The ground-state spin of Fe₈ as a triply bridged double cubane

All 8 sites are Fe³⁺ (s = 5/2). H = Σ J Sᵢ·Sⱼ over 15 bonds (model values, cm⁻¹):
J = 50 on 2–7, 3–6, 4–5
J = 40 on 1–2, 1–3, 1–4, 2–3, 2–4, 3–4, 5–6, 5–7, 5–8, 6–7, 6–8, 7–8
Without diagonalizing, which total spin from 0 to 20 has the least energy E(S)? M is the total Sᶻ.

Bounds are rounded outwards (lower ones down, upper ones up). Differences and the percentage come from the printed bounds.

Lieb–Mattis fails on the loop 1–2–3–1, with its 3 antiferromagnetic bonds. A best collinear state turns 2, 3, 5, 8 down and frustrates 1–4, 2–3, 5–8, 6–7, for an energy −3937.5 + 2×1000 = −1937.5 and |M| = 0.

S(A) sums the spins on the sites A, and a ⊗ b → c gives the sizes of two spins and of their sum. In a coupled state Sᵢ acts as gᵢS(A) (projection theorem), with g = 1 at first. Joining A to B adds the energy K times the product S(A)·S(B), where K = Σ J gᵢgⱼ over the bonds between them:
  Align S(1,7) to 5: g = 1/2.
  Align S(2,8) to 5: g = 1/2.
  Align S(3,5) to 5: g = 1/2.
  Align S(4,6) to 5: g = 1/2.
  S(3,5) with S(4,6), 5 ⊗ 5 → 0: product (0 − 30 − 30)/2 = −30, K = 2×40×(1/2)×(1/2) + 2×50×(1/2)×(1/2) = 45, energy −1350.
  S(1,7) with S(2,8), 5 ⊗ 5 → 0: product (0 − 30 − 30)/2 = −30, K = 2×40×(1/2)×(1/2) + 50×(1/2)×(1/2) = 32.5, energy −975.
So min E ≤ −1350 − 975 = −2325, with S = 0. A matrix-product state certifies E(0) ≤ −2392.8. Any sector with a lower bound above that is out.

Split H − 120M into solvable pieces, whose minima add up to a lower bound. M′ is a piece's own M:
  50 S₂·S₇ is least at 5/2 ⊗ 5/2 → 0: 50×(−8.75) = −437.5; likewise S₃·S₆ and S₄·S₅
  20 S(1,2,3,4)² − 120M′ is least at spin 2: 20×6 − 120×2 = −120; likewise S(5,6,7,8)²
The pieces' fields total 120 on every site. Subtract the squares' s(s+1) terms, 1400. The sum is −3×437.5 − 2×120 − 1400 = −2952.5, so at M = S, E(S) ≥ −2952.5 + 120S. That reaches −2392.8 at S ≈ 4.66, and excludes S ≥ 5.

A moment bound minimizes ⟨H⟩ requiring only ⟨O†O⟩ ≥ 0 for spin polynomials O of a given degree (at degree 3, scalars and vectors on connected sites), and that S² acts as S(S+1) in the moments used. Optimality adds two facts about a sector's lowest state: ⟨[H, Sᵢ·Sⱼ×Sₖ]⟩ = 0, and ⟨[O, [H, O]]⟩ ≥ 0 for O = Σ c Sᵢ·Sⱼ. Certified bounds on E(S) (costs are for S = 0), with a dash where one wasn't run:
S | multiplets | degree 1 (6 moments, <0.1 s) ≥ | degree 2 (59, <0.1 s) ≥ | + optimality (59, <0.1 s) ≥ | + degree 3 (305, 0.6 s) ≥ | trial ≤
0 | 2666 | −2712.6 | −2426.3 | −2422.9 | −2399.5 | −2392.8
1 | 7700 | −2692.6 | −2406.6 | −2403.6 | −2381.7 | −2373.0
2 | 11,900 | −2652.6 | −2367.2 | – | – | –
3 | 14,875 | −2592.6 | −2308.0 | – | – | –
4 | 16,429 | −2512.6 | −2228.2 | – | – | –
The spins not listed are already excluded.

Degree 1 removes none; degree 2 removes S = 2, 3 and 4; optimality removes none; degree 3 removes S = 1. E(0) is enclosed to 6.7 cm⁻¹ (0.28% of 2392.8). So the ground state has S = 0, as the collinear state suggests. The lowest level of another spin lies between −2381.7 + 2392.8 = 11.1 and −2373 + 2399.5 = 26.5 cm⁻¹ higher.

Uncertified, symmetrized ⟨Sᵢ·Sⱼ⟩ at S = 0 in the last relaxation (trial state in brackets), for one bond of each symmetry class: −2.92 (−2.83) on 1–2, −2.24 (−2.30) on 2–3, −7.75 (−7.74) on 2–7.